Lowest level of a quantum-well structure with 150 meV barriers

In this cross-section the outer rectangles reach to infinity. The inner columns are 3, 5 and 6 nm wide, and the inner rows, from the top, 8 and 6 nm high.

  1   [2]   3   [4]   5
 [6]  [7]  [8]  [9]  10
 11  [12] [13]  14   15
 16   17  [18]  19   20

Brackets mark the well material, with V = 0 and effective mass m = 0.067. Elsewhere V = 150 meV and m = 0.084. Bound the lowest level E of −∇·c∇ + V in the plane, where c = (38.1/m) meV·nm², and its binding energy below the continuum of the quantum wells. Then bound the probabilities of some well-occupied rectangles.

Bounds, including those on the binding energy and probabilities, are rounded outwards (lower ones down, upper ones up). Gaps, binding energies and the probabilities' ranges come from the printed bounds.

In meV and nm, c = 568.7 in the well and 453.6 outside. Motion along any one column or row costs at least that line's one-dimensional lowest level ε.

line | well widths | ε ≥
column 1, 6, 11, 16 | 8 nm | 36.1
column 2, 7, 12, 17 | unbounded | 0
column 3, 8, 13, 18 | unbounded | 0
column 4, 9, 14, 19 | unbounded | 0
column 5, 10, 15, 20 | no well | 150
row 1, 2, 3, 4, 5 | 3 nm and 6 nm | 50.4
row 6, 7, 8, 9, 10 | unbounded | 0
row 11, 12, 13, 14, 15 | 8 nm | 36.1
row 16, 17, 18, 19, 20 | 5 nm | 61.3

The outermost lines put the continuum's edge between 36.1231 and 36.1232. With ε as the potential along the other axis, and the smaller c throughout, the adiabatic bound is E ≥ 11.7 by columns and 19.5 by rows. Hard walls around an 8 nm strip give E ≤ 568.7×π²/64 ≤ 87.8, too high to show binding.

Hersch's method gives each shared border its own number p, and adds p∫ψ² over that border to the energy on one side and −p∫ψ² on the other, which changes nothing in total. Each rectangle then separates into intervals with these Robin coefficients at their ends (c∂ψ/∂n + pψ = 0), and E is at least the lowest rectangle's level. The table gives each interval's two coefficients and its ground state, with rounded constants and coordinates measured within the rectangle, and adds up the exact levels, each rounded down.

rectangle | x ends: ground state | y ends: ground state | level ≥
1 | (open, −88): exp(0.194x) | (−216, open): exp(−0.476y) | 150 − 17.1 − 102.9 = 30.0
2 | (88, 112): cos(0.328x − 0.44) | (−134, open): exp(−0.236y) | 61.0 − 31.6 = 29.4
3 | (−112, −120): cosh(0.358x − 0.85) | (−168, open): exp(−0.370y) | 150 − 58.3 − 62.3 = 29.4
4 | (120, 230): cos(0.273x − 0.66) | (−84, open): exp(−0.148y) | 42.2 − 12.5 = 29.7
5 | (−230, open): exp(−0.507x) | (−42, open): exp(−0.0926y) | 150 − 116.7 − 3.9 = 29.4
6 | (open, −48): exp(0.0844x) | (188, 216): sin(0.243(8−y) + 0.57) | −4.1 + 33.4 = 29.3
7 | (48, −8): cos(0.144x − 0.53) | (52, 134): cos(0.176y − 0.48) | 11.8 + 17.6 = 29.4
8 | (8, 46): cos(0.132x − 0.11) | (54, 168): sin(0.185(8−y) + 0.56) | 9.8 + 19.5 = 29.3
9 | (−46, 250): sin(0.118(6−x) + 0.26) | (146, 84): cos(0.196y − 0.92) | 7.9 + 21.7 = 29.6
10 | (−250, open): exp(−0.551x) | (182, 42): sin(0.195y + 0.45) | 150 − 137.8 + 17.2 = 29.4
11 | (open, −138): exp(0.304x) | (122, −188): cosh(0.416y + 0.77) | 150 − 42.0 − 78.4 = 29.6
12 | (138, −26): cos(0.213x − 0.85) | (192, −52): sin(0.0823y + 0.24) | 25.7 + 3.8 = 29.5
13 | (26, 180): cos(0.229x − 0.20) | (122, −54): sinh(0.0189y + 0.088) | 29.7 − 0.3 = 29.4
14 | (−180, 144): cosh(0.398(6−x) + 1.1) | (52, −146): cosh(0.328y + 0.36) | 150 − 71.8 − 48.8 = 29.4
15 | (−144, open): exp(−0.317x) | (98, −182): cosh(0.403y + 0.60) | 150 − 45.8 − 73.8 = 30.4
16 | (open, −198): exp(0.437x) | (open, −122): exp(0.269y) | 150 − 86.5 − 32.9 = 30.6
17 | (198, −142): sinh(0.292x + 0.81) | (open, −192): exp(0.423y) | 150 − 38.8 − 81.3 = 29.9
18 | (142, 226): cos(0.314x − 0.67) | (open, −122): exp(0.215y) | 56.2 − 26.2 = 30.0
19 | (−226, 212): cosh(0.498(6−x) + 1.7) | (open, −52): exp(0.115y) | 150 − 112.7 − 6.0 = 31.3
20 | (−212, open): exp(−0.467x) | (open, −98): exp(0.216y) | 150 − 99.1 − 21.2 = 29.7

Hence E ≥ 29.3, set by rectangles 6 and 8. Subdividing tightens this. Each row below uses the optimal p on its grid for the lower bound, and Rayleigh–Ritz with piecewise biquadratic functions for the upper one. Those end in exponential tails.

parts per inner side | per open side | numbers p | lower | upper | gap/binding | time
1 | 1 | 31 | 29.50 | 32.97 | 63% | 5 ms
2 | 2 | 142 | 30.33 | 31.00 | 12% | 20 ms
4 | 4 | 604 | 30.56 | 30.67 | 2.0% | 40 ms
8 | 8 | 2488 | 30.625 | 30.652 | 0.49% | 0.2 s
16 | 17 | 10676 | 30.6441 | 30.6505 | 0.12% | 1.2 s

It binds by 5.4726 to 5.4791 meV (the table divides by the first), where the adiabatic bound allows 16.7 and the certificate 6.9.

Add a potential ±v where the ground state has probability P. As a trial state it gives E(±v) ≤ E ± vP, so with E ≤ 30.6505, Hersch's lower bounds on E(+v) and E(−v) confine P.

place | v | E(+v) ≥ | E(−v) ≥ | proved range of P | best trial state
8 | 2 | 31.1131 | 30.1201 | 23.1% to 26.6% | 24.8%
6 | 1 | 30.8447 | 30.3901 | 19.4% to 26.1% | 22.7%
7 | 5 | 31.3551 | 29.8502 | 14.0% to 16.1% | 15.1%
9 | 2 | 30.8473 | 30.3891 | 9.8% to 13.1% | 11.4%
the barrier | 5 | 30.9678 | 30.2719 | 6.3% to 7.6% | 7.0%